Comparing two shapes by bounds, starting from 8 electrons in 6 orbitals of NCl at 1.80 Å

NCl, with its nuclei 1.80 Å apart along z. We keep 8 electrons in 6 localized ROHF/cc-pVDZ orbitals of the triplet, and freeze the other 16. Filled in the mean field: 1 = s(N), 2 = σ(N–Cl), 3 = px(Cl). Half filled: 4 = px(N), 5 = py(N). Empty: 6 = σ*(N–Cl).
H = Σ h_pq E_pq + ½ Σ (pq|rs) (E_pq E_rs − δ_qr E_ps), where E_pq = a†_p↑ a_q↑ + a†_p↓ a_q↓. It is defined by these rounded integrals, in millihartree, with h_pq = h_qp and (pq|rs) = (qp|rs) = (rs|pq). Any others are small, and are set to zero.
h11 = −4228, h22 = −3991, h33 = −2923, h44 = −3847, h55 = −3855, h66 = −3475, h12 = −318, h16 = −126, h26 = −479, h34 = −254
(11|11) = 724, (11|22) = 453, (11|33) = 261, (11|44) = 660, (11|55) = 660, (11|66) = 514, (22|22) = 607, (22|33) = 423, (22|44) = 478, (22|55) = 478, (22|66) = 544, (33|33) = 514, (33|44) = 293, (33|55) = 285, (33|66) = 390, (44|44) = 688, (44|55) = 619, (44|66) = 517, (55|55) = 688, (55|66) = 517, (66|66) = 549
(12|12) = 37, (13|13) = 4, (14|14) = 128, (15|15) = 128, (16|16) = 69, (23|23) = 26, (24|24) = 21, (25|25) = 21, (26|26) = 157, (34|34) = 26, (36|36) = 18, (45|45) = 34, (46|46) = 27, (56|56) = 27
(11|12) = −11, (11|16) = −50, (11|26) = 177, (11|34) = 74, (22|12) = 53, (22|16) = 62, (22|26) = 28, (22|34) = 20, (33|12) = 14, (33|16) = 41, (33|26) = −88, (33|34) = −45, (44|12) = 26, (44|16) = 6, (44|26) = 162, (44|34) = 76, (55|12) = 26, (55|16) = 6, (55|26) = 162, (55|34) = 65, (66|12) = 33, (66|16) = 37, (66|26) = 73, (66|34) = 26
(12|16) = 47, (12|26) = 19, (12|34) = 6, (13|14) = 20, (13|24) = 5, (13|46) = 4, (14|23) = 15, (14|24) = 22, (14|46) = 20, (15|25) = 22, (15|56) = 20, (16|26) = −5, (23|24) = 9, (23|36) = −18, (23|46) = 11, (24|46) = 22, (25|56) = 22, (26|34) = 49, (35|45) = 6

H′ is for the same electrons at another shape. NCl, with its nuclei 2.50 Å apart along z. We keep 8 electrons in 6 atom-centred combinations of ROHF/cc-pVDZ orbitals of the triplet, and freeze the other 16. They are 1 = s(N), 2 = p(N→Cl), 3 = p(Cl→N), 4 = px(Cl), 5 = px(N), 6 = py(N).
H′ has the same form, plus the constant −1700 for the change in the energy of the nuclei and frozen electrons:
h11 = −4094, h22 = −3686, h33 = −2683, h44 = −2505, h55 = −3664, h66 = −3660, h12 = −164, h13 = −47, h23 = −22, h45 = −2
(11|11) = 705, (11|22) = 673, (11|33) = 232, (11|44) = 198, (11|55) = 691, (11|66) = 690, (22|22) = 716, (22|33) = 261, (22|44) = 217, (22|55) = 650, (22|66) = 649, (33|33) = 536, (33|44) = 469, (33|55) = 234, (33|66) = 235, (44|44) = 527, (44|55) = 201, (44|66) = 201, (55|55) = 737, (55|66) = 661, (66|66) = 734
(12|12) = 133, (15|15) = 141, (16|16) = 141, (23|23) = 6, (25|25) = 38, (26|26) = 38, (34|34) = 30, (56|56) = 37
(11|12) = −21, (11|13) = 5, (11|23) = −17, (11|45) = −4, (22|12) = 30, (22|13) = 5, (22|23) = −13, (33|12) = 40, (33|13) = −7, (44|12) = 29, (44|13) = −8, (55|12) = 7, (55|23) = −15, (55|45) = −4, (66|12) = 7, (66|23) = −15, (66|45) = −4
(12|13) = −6, (12|23) = 8, (15|25) = 11, (15|34) = 4, (16|26) = 11

The change of shape costs 115 if each triplet level is taken as its leading configuration's energy. Is its true cost above or below 57? Prove which, and then bound it from both sides. Only the symmetries named below are compared. The answer is for these Hamiltonians, not the real molecule. The exact low levels and their states were computed first, by diagonalization. No proof relies on them, but they were used to pose the problem, and help to choose the symmetry, where to start, which bounds to try or keep and when to stop. A ket such as |22uudu⟩ is the normalized, spin-adapted configuration with those occupations n1, n2, …, where u and d are single electrons that raise and lower the running spin by ½ (Condon–Shortley phases, creators in orbital order). Numbers are shown rounded, so 0.00 need not be exactly zero, and bounds are rounded outwards. Any number whose inputs aren't all shown comes from unrounded values, and a list of the lowest or largest may stop within a tie.

Setting up
E₁ ≤ E₂ ≤ … are the levels of H on the 105 triplet configurations of 8 electrons.
Measure energies from ⟨222uu0|H|222uu0⟩ = −17758. The mean field of |222uu0⟩, F_pq = h_pq + Σ_r n_r [(pq|rr) − ½(pr|rq)], has F11 = −925, F22 = −760, F33 = −506, F44 = −214, F55 = −212, F66 = 184, F12 = −218 and F34 = −40, with the rest at most 3 in size.
The lowest diagonal energies:
  |222uu0⟩ at 0
  ⟨222u0u|H|222u0u⟩ = F66 − F55 + ½(55|55) − (55|66) + ½(45|45) − ½(46|46) + ½(56|56) = 184 + 212 + ½·688 − 517 + ½·34 − ½·27 + ½·27 = 240 (py(N) → σ*)
  ⟨2220uu|H|2220uu⟩ = F66 − F44 + ½(44|44) − (44|66) + ½(45|45) + ½(46|46) − ½(56|56) = 184 + 214 + ½·688 − 517 + ½·34 + ½·27 − ½·27 = 242 (px(N) → σ*)
Every term of H′ conserves the parity of n6 and of n4 + n5. E′₁ ≤ E′₂ ≤ … are the levels of H′ on the 26 triplet configurations of 8 electrons with n6 odd and n4 + n5 odd. In the working for a level of H′, every H and integral refers to H′. The mean field of |2ud2uu⟩ in H′ has F11 = −914.5, F22 = −162, F33 = −316, F44 = −509, F55 = −145, F66 = −144.5, F12 = −69, F13 = −60.5, F23 = −86.5 and F45 = −16.
The lowest diagonal energies:
  |2ud2uu⟩ at 115
  ⟨2uu2du|H′|2uu2du⟩ = 115 − 2(23|23) + (25|25) − ⅓(26|26) + ⅔(56|56) = 115 − 2·6 + 38 − ⅓·38 + ⅔·37 = 153
  ⟨2uu2ud|H′|2uu2ud⟩ = 115 − 2(23|23) − ½(25|25) + (5/6)(26|26) + (4/3)(56|56) = 115 − 2·6 − ½·38 + (5/6)·38 + (4/3)·37 = 165
  |222u0u⟩ at 218

Second-order estimates
A configuration with coupling r that lies Δ higher should lower a state by the gain √(Δ²/4 + r²) − Δ/2 ≈ r²/Δ. Summed gains steer the work but prove nothing:
  E₁ from |222uu0⟩: 0 − 20.5 for |202uu2⟩ (r = 157, Δ = 1182) − 3.0 for |022uu2⟩ (r = 69, Δ = 1573) − 3.0 for |2uu2ud⟩ (r = −56.6, Δ = 1061) − 8.0 for the rest = −34.5
  E′₁ from |2ud2uu⟩: 115 − 50 for |2022uu⟩ (r = −113, Δ = 205) − 31.75 for |2202uu⟩ (r = −131.52, Δ = 513) − 28.8 for |2uu2du⟩ (r = 43.9, Δ = 38) − 28.7 for the rest = −24

So try to prove E′₁ − E₁ < 57, which takes an upper bound on E′₁ and a lower bound on E₁.

A trial state for E′₁
Let ψ be the normalized lowest state in a trial space of selected configurations, with the mean μ (an upper bound), the residual r = (H − μ)ψ and the variance σ² = |r|². Select |2ud2uu⟩. Then μ = 115.0 and σ² = 42300. Each addition cancels its share of σ², but brings new residuals.
Candidates to add:
  |2202uu⟩ (p(Cl→N) → p(N→Cl)): r = −132, Δ = 513, gain 32, share 41%
  |2uu2ud⟩: r = 31, Δ = 50, gain 15, share 2%
  |2uu2du⟩: r = 44, Δ = 38, gain 29, share 5%
  |2022uu⟩ (p(N→Cl) → p(Cl→N)): r = −113, Δ = 205, gain 50, share 30%
  |u2d2uu⟩: r = 54, Δ = 495, gain 5.8, share 7%
  |ud22uu⟩ (s(N) → p(Cl→N)): r = 76, Δ = 825, gain 6.9, share 14%
This step's goal is to bring the upper bound on E′₁ below −8.1. Steps of up to six configurations were tried, but the best of each size falls short of that, so settle for a smaller one. Add all but |u2d2uu⟩ and |ud22uu⟩, the best four of these for μ. Then μ = 20.71 and σ² = 5690. Choosing by share gives μ = 37.1, σ² = 6340.
Candidates to add:
  |2udu2u⟩: r = 0.85·18 = 15.3, Δ = 644, gain 0.36, share 4%
  |u2d2uu⟩ (s(N) → p(N→Cl)): r = 0.85·54 − 0.18·79 − 0.31·13 − 0.32·11 + … = 22, Δ = 589, gain 0.82, share 9%
  |ud22uu⟩: r = 0.85·76 − 0.32·62 = 44.8, Δ = 919, gain 2.2, share 35%
  |0222uu⟩ (s(N)² → p(N→Cl) p(Cl→N)): r = 0.3176·133 + 0.85·8.5 = 49.5, Δ = 1348, gain 1.8, share 43%
This step's goal is to bring the upper bound on E′₁ below 17.3. Steps of one configuration were tried first, but the best falls short of that. Add |ud22uu⟩ and |0222uu⟩, the best two of these for μ. Then μ = 16.74 and σ² = 1040.

A lower bound on E₁
Gershgorin's theorem, with positive weights w, comes from a square (w_g c_f ± w_f c_g)² in the amplitudes of each two coupled configurations. Outside a chosen model space, it puts H above the diagonal matrix G_f = H_ff − R_f/w_f, with R_f = Σ |H_fg| w_g over the others outside. If the model space has m configurations, then by min-max level m + 1 is at least the lowest row G_f.
Take an empty model space. Equal weights give:
  |222uu0⟩: 0 − (157 to |202uu2⟩ + 69 to |022uu2⟩ + 57 to |2uu2ud⟩ + 223 to 11 others) = −506
  |222u0u⟩: 240 − (128 to |022u2u⟩ + 67 to |2u2u02⟩ + 54 to |u22u02⟩ + 187 to 7 others) = −196
  |22uu20⟩: 357 − (268 to |2uuu2d⟩ + 174 to |2udu2u⟩ + 157 to |20uu22⟩ + 307 to 10 others) = −549
  |22u2u0⟩: 373 − (268 to |2uu2ud⟩ + 174 to |2ud2uu⟩ + 157 to |20u2u2⟩ + 394 to 14 others) = −620
The other 101 rows are at least −340. So E₁ ≥ −620. No weights can lift every row above a configuration's second-order energy, the lowest root of t = H_ff − Σ H_fg²/(H_gg − t), since each neighbour g needs w_g ≥ |H_fg| w_f/(H_gg − t). The lowest root, for |222uu0⟩, is t = 0 − 157²/(1182 − t) − 69²/(1573 − t) − 57²/(1061 − t) − … = −34. To reach a target t, start at w = 1 and keep raising each weight to the first whole number above R_f/(H_ff − t).
Try the target t = −40. 25 rows fall short, the worst needing 506/40 = 13 for |222uu0⟩, 906/397 = 2.3 for |22uu20⟩ and 993/413 = 2.4 for |22u2u0⟩. The weights run away, as none can beat −85 (computed), the lowest level outside the model space if every coupling is made negative.

Now E′₁ − E₁ ≤ 16.8 + 620 = 636.8. To second order E′₁ ≈ 15 and E₁ ≈ −35, which are 2 and 585 from their bounds.

A lower bound on E₂
Bounds on E₂, E₃, E₄ and E₅ were sought with five model spaces from a greedy search, and the one below was picked for a wide gap, favouring fewer states to follow.
Take |222uu0⟩ as the model space. Equal weights give:
  |222u0u⟩: 240 − (128 to |022u2u⟩ + 67 to |2u2u02⟩ + 54 to |u22u02⟩ + 187 to 7 others) = −196
  |2220uu⟩: 242 − (128 to |0222uu⟩ + 74 to |22uduu⟩ + 67 to |2u20u2⟩ + 276 to 9 others) = −303
  |22uu20⟩: 357 − (268 to |2uuu2d⟩ + 174 to |2udu2u⟩ + 157 to |20uu22⟩ + 307 to 10 others) = −549
  |22u2u0⟩: 373 − (268 to |2uu2ud⟩ + 174 to |2ud2uu⟩ + 157 to |20u2u2⟩ + 393 to 13 others) = −619
The other 100 rows are at least −340. So E₂ ≥ −619. The lowest root, for |2220uu⟩, is t = 242 − 74²/(351.5 − t) − 128²/(1244 − t) − 67²/(771 − t) − … = 173. The true limit for weights is 19 (computed).
Take the target t = 0, which bisection finds to be the highest multiple of 5 that weights of up to 40 reach. 24 rows fall short, the worst needing 545/242 = 2.3 for |2220uu⟩, 906/357 = 2.5 for |22uu20⟩ and 992/373 = 2.7 for |22u2u0⟩. The weights settle at 39 for |22u2u0⟩; 20 for |2uu2ud⟩; 18 for |22uu20⟩; 17 for |2ud2uu⟩; 13 for |2u2duu⟩ and |20u2u2⟩; 2 to 12 for 86 more; 1 elsewhere. For example:
  |22u2u0⟩: 373 − (268·20 to |2uu2ud⟩ + 174·17 to |2ud2uu⟩ + 6011 to 14 others)/39 = 6
  |2uu2ud⟩: 1061 − (268·39 to |22u2u0⟩ + 315·13 to |20u2u2⟩ + 6380 to 15 others)/20 = 15
So E₂ ≥ 0.

A trial state for E₁
Select |222uu0⟩. Then μ = 0.0 and σ² = 38100. If the first level is E and the second is at least β > μ, then ⟨(H − E)(H − β)⟩ ≥ 0 gives Temple's bound E ≥ μ − σ²/(β − μ), whose last term is the loss. With β = 0, which isn't above μ, there's no bound yet.
Candidates to add:
  |2uu2ud⟩ (σ px(Cl) → px(N) σ*): r = −56.6, Δ = 1061, gain 3.0, share 8%
  |2ud2uu⟩: r = −35, Δ = 942, gain 1.3, share 3%
  |202uu2⟩ (σ² → σ*²): r = 157, Δ = 1182, gain 20, share 65%
  |022uu2⟩ (s(N)² → σ*²): r = 69, Δ = 1573, gain 3.0, share 12%
This step's goal is to lift the lower bound on E₁ above −25.5. Steps of up to five configurations, from a longer list, were tried, but the best of each size falls short of that, so settle for a smaller one. Add |2uu2ud⟩, |202uu2⟩ and |022uu2⟩, the best three of these for the lower bound. Then μ = −25.2 and σ² = 8310. With β = 0, E₁ ≥ −25.24 − 8310/25.24 = −355.

Now E′₁ − E₁ ≤ 16.8 + 355 = 371.8. To second order E′₁ ≈ 15 and E₁ ≈ −36, which are 2 and 319 from their bounds.

Improving the trial state for E₁
With g = β − μ, Temple's bound should rise by σ²/g − (σ² − r²)/(g + gain) − gain, so the gain itself helps while the variance that is left is above g(g + gain), and hurts after that.
Candidates to add:
  |2u2uud⟩: r = 0.990·25.4 − 0.125·26.6 + 0.040·54 − 0.045·16 = 23.3, Δ = 659, gain 0.82, rise 30
  |2u2udu⟩: r = −0.990·17.96 − 0.1255·36.3 + 0.040·19 = −21.58, Δ = 508.4, gain 0.91, rise 28
  |2u2duu⟩ (σ → σ*): r = −0.990·31.1 − 0.1255·63 + 0.040·33 = −37.4, Δ = 539, gain 2.6, rise 78
  |2ud2uu⟩: r = −0.990·34.6 + 0.045·113 + 0.125·19 = −26.8, Δ = 967, gain 0.74, rise 36
  |u22uud⟩ (s(N) → σ*): r = 0.990·27 − 0.040·81 + 0.13·22 + 0.045 = 26, Δ = 629, gain 1.1, rise 38
  |u22udu⟩: r = −0.990·15.1 − 0.040·53 + 0.13·7.8 = −16.1, Δ = 742, gain 0.35, rise 14
  |u22duu⟩: r = −0.990·26.2 − 0.040·92 + 0.13·13 = −27.9, Δ = 850, gain 0.91, rise 40
  |ud2uu2⟩ (s(N) σ → σ*²): r = 0.12545·282.84 + 0.03985·192.3 + 0.9903·7.07 = 50.15, Δ = 1227, gain 2.05, rise 115
This step's goal is to lift the lower bound on E₁ above −31.6. Steps of up to six configurations were tried, but the best of each size falls short of that. Add all but |u22udu⟩ and |u22duu⟩, the best six of these for the lower bound. Then μ = −33.3 and σ² = 1300. So E₁ ≥ −33.27 − 1303/33.27 = −72.5. Choosing by gain gives μ = −32.8, σ² = 1577, E₁ ≥ −80.9. Choosing by rise gives μ = −32.54, σ² = 1827, E₁ ≥ −88.7.

Now E′₁ − E₁ ≤ 16.8 + 72.5 = 89.3. To second order E′₁ ≈ 15 and E₁ ≈ −34.7, which are 2 and 38 from their bounds.

Improving the trial state for E₁
The largest |r| are 20 on |20u2u2⟩, 15 on |220uu2⟩ and 14 on |2uu2du⟩. Totals above each cut:
  above 10: five configurations, gain 1.2, share 87%
  above 5: eight configurations, gain 1.4, share 97%
  above 2: 11 configurations, gain 1.4, share 99.3%
This step's goal is to lift the lower bound on E₁ above −39.6. Of the cuts on |r| that were tried (10 and 5), take the highest that meets the goal. Add all above 5, and then any whose new residuals are above it, which takes the trial space from 10 to 21 configurations. Then μ = −35.18 and σ² = 26.1. So E₁ ≥ −35.18 − 26.1/35.2 = −35.93.

Hence E′₁ − E₁ ≤ 16.8 + 35.93 = 52.73, which is below 57.

A lower bound on E′₂
Bounds on E′₂, E′₃, E′₄ and E′₅ were sought with four model spaces from a greedy search, and the one below was picked for a wide gap, favouring fewer states to follow.
Take |2ud2uu⟩ as the model space. Equal weights give:
  |2uu2du⟩: 153 − (61.3 to |u2u2du⟩ + 60 to |uu22du⟩ + 18 to |2uud2u⟩ + 40.3 to 5 others) = −27
  |2uu2ud⟩: 165 − (60 to |uu22ud⟩ + 58 to |u2u2ud⟩ + 18 to |2uuu2d⟩ + 35 to 4 others) = −6
  |202u2u⟩: 236 − (134 to |2udu2u⟩ + 133 to |022u2u⟩ + 101 to |ud2u2u⟩ + 91 to 6 others) = −223
The other 22 rows are at least 1. So E′₂ ≥ −223. The lowest root, for |2uu2du⟩, is t = 153 − 17²/(165 − t) − 61²/(729 − t) − 60²/(818 − t) − … = 132. The true limit for weights is 115 (computed).
Take the target t = 100, which bisection finds to be the highest multiple of 10 that weights of up to 20 reach. Six rows fall short, the worst needing 180/53 = 3.4 for |2uu2du⟩, 171/65 = 2.6 for |2uu2ud⟩ and 459/136 = 3.4 for |202u2u⟩. The weights settle at 18 for |202u2u⟩; 12 for |222u0u⟩; 10 for |2uu2du⟩; 8 for |2uu2ud⟩; 6 for |2udu2u⟩; 5 for |ud2u2u⟩; 2 to 4 for 11 more; 1 elsewhere. For example:
  |222u0u⟩: 218 − (38·18 to |202u2u⟩ + 141·4 to |022u2u⟩ + 115 to 4 others)/12 = 104
  |202u2u⟩: 236 − (134·6 to |2udu2u⟩ + 133·4 to |022u2u⟩ + 1097 to 7 others)/18 = 101
So E′₂ ≥ 100. With β = 100, E′₁ ≥ 16.74 − 1040/83.3 = 4.2.

Result
E′₁ lies in [4.2, 16.8] and E₁ lies in [−35.93, −35.18]. So the change in energy, E′₁ − E₁, is between 4.2 + 35.18 = 39.38 and 16.8 + 35.93 = 52.73, or in [103, 139] kJ/mol. Diagonalization gives E′₁ − E₁ = 49.4 (computed). The diagonal energies of |2ud2uu⟩ in H′ and |222uu0⟩ in H alone give 115, which is too high by at least 62.